Concavity in a coupling for the spin-3/2 XXZ model on a star with three arms

The bonds ⟨ij⟩ are 1–2, 1–3, 1–4. H = Σ J [SᵢˣSⱼˣ + SᵢʸSⱼʸ + Δ SᵢᶻSⱼᶻ], in the sector whose total Sᶻ is N below its maximum. Bound the lowest eigenvalue E(Δ) over the whole range given, and at its midpoint the ground-state mean O of dH/dΔ, which is Σ J SᵢᶻSⱼᶻ.
  (a) N = 6; J = 4; 1 ≤ Δ ≤ 5
  (b) N = 6; J = 4; 0 ≤ Δ ≤ 2
  (c) N = 6; J = 4; 2 ≤ Δ ≤ 4

Bounds are rounded outwards (lower ones down, upper ones up). Percentages come from the rounded numbers as printed.

(a) Turn site 1 by π about z, which reverses the sign of the transverse terms (Marshall). Label each site by its number m of steps down from Sᶻ = 3/2, and write each coefficient as ψ times the root of the product of the binomial coefficients C(3, m). No off-diagonal element is positive, so by Perron–Frobenius some ground state is nonnegative and has every symmetry. Up to the site permutations (2 3 4) and (2 3), and flipping all spins, the amplitudes (with their weights) are ψ₁ on 3300 (6), ψ₂ on 3210 (108), ψ₃ on 3111 (54), ψ₄ on 2310 (108), ψ₅ on 2220 (162), ψ₆ on 2211 (486). The weight w counts the configurations that share an amplitude, times that product. H is symmetric for the squared norm Σ wψ², and ⟨H⟩ = Σ wψ(Hψ)/Σ wψ². On the amplitudes, H acts as
  (Hψ)₁ = −9Δψ₁ − 36ψ₄
  (Hψ)₂ = −9Δψ₂ − 6ψ₄ − 12ψ₅ − 18ψ₆
  (Hψ)₃ = −9Δψ₃ − 36ψ₆
  (Hψ)₄ = −2ψ₁ − 6ψ₂ + (−8 − Δ)ψ₄ − 12ψ₅
  (Hψ)₅ = −8ψ₂ − 8ψ₄ − Δψ₅ − 12ψ₆
  (Hψ)₆ = −4ψ₂ − 4ψ₃ − 4ψ₅ + (−16 − Δ)ψ₆

For any positive ψ, the lowest level is a weighted average of the entry-by-entry ratios Hψ/ψ, as the overlap of ψ with that nonnegative ground state shows. So the least ratio is a lower bound (Barta). Barta's bound at the two ends:
  at Δ = 1, ψ = (3, 3, 3, 2, 2, 2) gives Hψ = (−99, −99, −99, −66, −66, −66) and E ≥ −33
  at Δ = 5, ψ = (26, 26, 26, 7, 7, 7) gives Hψ = (−1422, −1422, −1422, −383, −383, −383) and E ≥ −383/7 ≥ −54.72
A minimum of linear functions is concave, so in between E lies above the chord through these bounds: E ≥ −27.57 − 5.43Δ.

The trial state (12, 12, 12, 5, 5, 5) gives
  E ≤ [−12960 − 233280 − 116640 − 105840 − 158760 − 476280 + (−7776 − 139968 − 69984 − 2700 − 4050 − 12150)Δ]/(864 + 15552 + 7776 + 2700 + 4050 + 12150) = (−1103760 − 236628Δ)/43092,
so −43.860 ≤ E(3) ≤ −42.08. The midpoint's ground state is a trial state at both ends, so E(midpoint ± s) ≤ E(midpoint) ± sO. Thus (−54.72 + 42.08)/2 ≤ O ≤ (−42.08 + 33)/2, or −6.320 ≤ O ≤ −4.540. Numerically (uncertified) E(3) ≈ −42.088 and O ≈ −5.468, so the range is 33% of |O|.

(b) Now
  (Hψ)₁ = −9Δψ₁ − 36ψ₄
  (Hψ)₂ = −9Δψ₂ − 6ψ₄ − 12ψ₅ − 18ψ₆
  (Hψ)₃ = −9Δψ₃ − 36ψ₆
  (Hψ)₄ = −2ψ₁ − 6ψ₂ + (−8 − Δ)ψ₄ − 12ψ₅
  (Hψ)₅ = −8ψ₂ − 8ψ₄ − Δψ₅ − 12ψ₆
  (Hψ)₆ = −4ψ₂ − 4ψ₃ − 4ψ₅ + (−16 − Δ)ψ₆

Barta's bound at the two ends:
  at Δ = 0, ψ = (40, 40, 40, 33, 33, 33) gives Hψ = (−1188, −1188, −1188, −980, −980, −980) and E ≥ −297/10 = −29.7
  at Δ = 2, ψ = (49, 49, 49, 26, 26, 26) gives Hψ = (−1818, −1818, −1818, −964, −964, −964) and E ≥ −1818/49 ≥ −37.11
The chord gives E ≥ −29.7 − 3.705Δ.

The trial state (3, 3, 3, 2, 2, 2) gives
  E ≤ [−1296 − 23328 − 11664 − 13824 − 20736 − 62208 + (−486 − 8748 − 4374 − 432 − 648 − 1944)Δ]/(54 + 972 + 486 + 432 + 648 + 1944) = (−133056 − 16632Δ)/4536,
so −33.405 ≤ E(1) ≤ −33. The ends then give (−37.11 + 33) ≤ O ≤ (−33 + 29.7), or −4.110 ≤ O ≤ −3.300. Numerically E(1) ≈ −33.000 and O ≈ −3.667, so the range is 22% of |O|.

(c) Now
  (Hψ)₁ = −9Δψ₁ − 36ψ₄
  (Hψ)₂ = −9Δψ₂ − 6ψ₄ − 12ψ₅ − 18ψ₆
  (Hψ)₃ = −9Δψ₃ − 36ψ₆
  (Hψ)₄ = −2ψ₁ − 6ψ₂ + (−8 − Δ)ψ₄ − 12ψ₅
  (Hψ)₅ = −8ψ₂ − 8ψ₄ − Δψ₅ − 12ψ₆
  (Hψ)₆ = −4ψ₂ − 4ψ₃ − 4ψ₅ + (−16 − Δ)ψ₆

Barta's bound at the two ends:
  at Δ = 2, ψ = (49, 49, 49, 26, 26, 26) gives Hψ = (−1818, −1818, −1818, −964, −964, −964) and E ≥ −1818/49 ≥ −37.11
  at Δ = 4, ψ = (3, 3, 3, 1, 1, 1) gives Hψ = (−144, −144, −144, −48, −48, −48) and E ≥ −48
The chord gives E ≥ −26.22 − 5.445Δ.

The trial state (12, 12, 12, 5, 5, 5) gives
  E ≤ [−12960 − 233280 − 116640 − 105840 − 158760 − 476280 + (−7776 − 139968 − 69984 − 2700 − 4050 − 12150)Δ]/(864 + 15552 + 7776 + 2700 + 4050 + 12150) = (−1103760 − 236628Δ)/43092,
so −42.555 ≤ E(3) ≤ −42.08. The ends then give (−48 + 42.08) ≤ O ≤ (−42.08 + 37.11), or −5.920 ≤ O ≤ −4.970. Numerically E(3) ≈ −42.088 and O ≈ −5.468, so the range is 17% of |O|.